What does it cost to align the spins of Hf¹⁵⁺?

The hafnium ion Hf¹⁵⁺ has 57 electrons and a fixed nucleus, with H = Σᵢ(−½∇ᵢ² − 72/rᵢ) + W (continuum, nonrelativistic, atomic units), where W sums 1/rᵢⱼ over 1596 pairs. Bound the lowest energy E(S) at total spin S = 1/2, 9/2, 17/2, 27/2, 35/2, 43/2, 47/2, 55/2 and 57/2, and compare it with the ground state's, E₀.

Bounds, including those on the percentage cost of full polarization, are rounded outwards (lower ones down, upper ones up). Gaps and percentages come from the printed numbers.

The Hartree–Fock determinant [Kr] 4d¹⁰ 4f¹¹ ⁴I° gives E₀ ≤ −14245. A multiplet of spin S or more has a component with 57/2 + S electrons up and 57/2 − S down, which fill levels separately. Without W, shell n holds n² of each at −2592/n²:

S | up, by shell | down, by shell | Σ 1/(2n²) | E(S) ≥
1/2 | 1 + 4 + 9 + 15 | 1 + 4 + 9 + 14 | 125/32 | −20250
9/2 | 1 + 4 + 9 + 16 + 3 | 1 + 4 + 9 + 10 | 1549/400 | −20076
17/2 | 1 + 4 + 9 + 16 + 7 | 1 + 4 + 9 + 6 | 1531/400 | −19842
27/2 | 1 + 4 + 9 + 16 + 12 | 1 + 4 + 9 + 1 | 3017/800 | −19551
35/2 | 1 + 4 + 9 + 16 + 16 | 1 + 4 + 6 | 274/75 | −18939
43/2 | 1 + 4 + 9 + 16 + 20 | 1 + 4 + 2 | 158/45 | −18202
47/2 | 1 + 4 + 9 + 16 + 22 | 1 + 4 | 86/25 | −17833
55/2 | 1 + 4 + 9 + 16 + 25 + 1 | 1 | 217/72 | −15624
57/2 | 1 + 4 + 9 + 16 + 25 + 2 | 0 | 91/36 | −13104

This already excludes S = 57/2 for the ground state. Smearing the 57 electrons to Gaussians of width s lowers their repulsion, and their difference from a screening charge (charges q shaped like exp(−r²/a²)) has a positive Coulomb energy. Dropping that square gives Onsager's inequality W ≥ Σᵢu(rᵢ) − D, with u(r) = maxₛ[Σq erf(r/√(a² + s²))/r − 1/(√(2π)s)] and D = ΣΣqq′/√(π(a² + a′²)). That leaves independent electrons, whose lowest levels we add up. In −½∇² − 72/r + u with no condition on the spin, (q, a) = (1.8, 0.021), (6.3, 0.06), (16.5, 0.16), (32, 0.44) gives D ≤ 4960.45 and, per electron, the lower bounds 1s² −2247.09, 2s² −381.54, 2p⁶ −367.14, 3s² −97.16, 3p⁶ −90.31, 3d¹⁰ −77.30, 4s² −29.46, 4p⁶ −26.54, 4d¹⁰ −21.12, 4f¹¹ −13.90, so E₀ ≥ −9551.54 − 4960.45 ≥ −14512.

Refitting the screening for each S, and taking a determinant of that spin, brackets each excitation energy:

S | determinant | E(S) ≤ | E(S) ≥ | E(S) − E₀
1/2 | [Kr] 4d¹⁰ 4f¹¹ | −14245 | −14512 | 0 to 267
9/2 | [Kr] 4d¹⁰ 4f⁸ 5s 5p² | −14241 | −14506 | 0 to 271
17/2 | [Kr] 4d⁷ 4f⁷ 5s 5p³ 5d³ | −14204 | −14463 | 0 to 308
27/2 | [Ar] 3d¹⁰ 4s² 4p³ 4d⁵ 4f⁷ 5s 5p³ 5d⁵ 5f³ | −14117 | −14365 | 0 to 395
35/2 | [Ar] 3d⁷ 4s 4p³ 4d⁵ 4f⁷ 5s 5p³ 5d⁵ 5f⁷ | −13863 | −14095 | 150 to 649
43/2 | [Ne] 3s² 3p⁴ 3d⁵ 4s 4p³ 4d⁵ 4f⁷ 5s 5p³ 5d⁵ 5f⁷ 6s 6p³ | −13498 | −13709 | 536 to 1014
47/2 | [Ne] 3s 3p³ 3d⁵ 4s 4p³ 4d⁵ 4f⁷ 5s 5p³ 5d⁵ 5f⁷ 5g² 6s 6p³ | −13286 | −13485 | 760 to 1226
55/2 | 1s² 2s 2p³ 3s 3p³ 3d⁵ 4s 4p³ 4d⁵ 4f⁷ 5s 5p³ 5d⁵ 5f⁷ 5g⁶ 6s 6p³ | −11664 | −11816 | 2429 to 2848
57/2 | 1s 2s 2p³ 3s 3p³ 3d⁵ 4s 4p³ 4d⁵ 4f⁷ 5s 5p³ 5d⁵ 5f⁷ 5g⁷ 6s 6p³ | −9346 | −9472 | 4773 to 5166

Here are the certificates for four of these rows. For S = 27/2, (q, a) = (2.7, 0.025), (9.9, 0.083), (22.5, 0.23), (21.5, 0.7) and D ≤ 4576.21 (the unrounded sum of self-energies near 116, 471, 878, 263 and cross terms near 348, 296, 93.5, 1028, 341, 741). For S = 35/2, (q, a) = (2.5, 0.024), (9, 0.077), (21.5, 0.23), (23.7, 0.73) and D ≤ 4280.21 (the unrounded sum of self-energies near 104, 420, 802, 307 and cross terms near 315, 262, 91.5, 900, 328, 751). For S = 47/2, (q, a) = (2.5, 0.024), (9.4, 0.08), (18.1, 0.26), (26.5, 0.77) and D ≤ 3755.90 (the unrounded sum of self-energies near 104, 441, 503, 364 and cross terms near 317, 196, 97.0, 706, 363, 666). For S = 57/2, (q, a) = (2.2, 0.036), (7.6, 0.11), (17.9, 0.29), (28.8, 0.74) and D ≤ 3119.56 (the unrounded sum of self-energies near 53.6, 209, 441, 447 and cross terms near 163, 152, 96.5, 495, 330, 732). Lower bounds on the filled levels:

subshell | S = 27/2 | S = 35/2 | S = 47/2 | S = 57/2
1s | 1↑ 1↓ −2256.28 | 1↑ 1↓ −2267.31 | 1↑ 1↓ −2290.63 | 1↑ −2367.78
2s | 1↑ 1↓ −390.08 | 1↑ 1↓ −400.56 | 1↑ 1↓ −420.27 | 1↑ −458.20
2p | 3↑ 3↓ −375.77 | 3↑ 3↓ −386.51 | 3↑ 3↓ −407.02 | 3↑ −450.83
3s | 1↑ 1↓ −105.37 | 1↑ 1↓ −112.09 | 1↑ −125.07 | 1↑ −139.56
3p | 3↑ 3↓ −98.58 | 3↑ 3↓ −105.59 | 3↑ −119.12 | 3↑ −135.24
3d | 5↑ 5↓ −85.61 | 5↑ 2↓ −93.46 | 5↑ −108.34 | 5↑ −126.69
4s | 1↑ 1↓ −35.47 | 1↑ −38.49 | 1↑ −44.48 | 1↑ −49.23
4p | 3↑ −32.52 | 3↑ −35.57 | 3↑ −41.69 | 3↑ −46.85
4d | 5↑ −27.04 | 5↑ −30.22 | 5↑ −36.65 | 5↑ −42.21
4f | 7↑ −19.91 | 7↑ −23.21 | 7↑ −30.29 | 7↑ −35.61
5s | 1↑ −14.90 | 1↑ −15.90 | 1↑ −18.20 | 1↑ −19.54
5p | 3↑ −13.66 | 3↑ −14.63 | 3↑ −16.91 | 3↑ −18.34
5d | 5↑ −11.47 | 5↑ −12.38 | 5↑ −14.60 | 5↑ −16.03
5f | 3↑ −8.83 | 7↑ −9.62 | 7↑ −11.72 | 7↑ −12.83
5g | empty | empty | 2↑ −8.51 | 7↑ −8.96
6s | empty | empty | 1↑ −9.24 | 1↑ −9.68
6p | empty | empty | 3↑ −8.66 | 3↑ −9.12

So E(27/2) ≥ −9788.45 − 4576.21 ≥ −14365, E(35/2) ≥ −9814.54 − 4280.21 ≥ −14095, E(47/2) ≥ −9729.09 − 3755.90 ≥ −13485 and E(57/2) ≥ −6351.58 − 3119.56 ≥ −9472. As −14095 > −14245, every ground state of Hf¹⁵⁺ has S ≤ 33/2. S = 27/2 is not excluded: its determinant is 128 above the best one, but its gap is 248. Between neighbouring rows the bounds prove E(27/2) < E(35/2), E(35/2) < E(43/2), E(43/2) < E(47/2), E(47/2) < E(55/2) and E(55/2) < E(57/2).

Each gap, split by evaluating the steps in the determinant, against its exchange energy X (uncertified):

S | gap | smearing loss | dropped square | the rest | X | gap/X
1/2 | 267 | 116 | 149 | 2 | 279 | 0.96
9/2 | 265 | 115 | 147 | 3 | 277 | 0.96
17/2 | 259 | 112 | 144 | 3 | 275 | 0.94
27/2 | 248 | 106 | 139 | 3 | 274 | 0.91
35/2 | 232 | 99 | 131 | 2 | 266 | 0.87
43/2 | 211 | 89 | 120 | 2 | 257 | 0.82
47/2 | 199 | 83 | 114 | 2 | 257 | 0.77
55/2 | 152 | 62 | 89 | 1 | 237 | 0.64
57/2 | 126 | 46 | 78 | 2 | 220 | 0.57

From S = 1/2 to 57/2 the antiparallel pairs, which no Fermi hole keeps apart, go from 812 to 0, and the smearing loss from 42% to 21% of X. Full polarization costs between 33.5% and 35.6% of the total binding energy.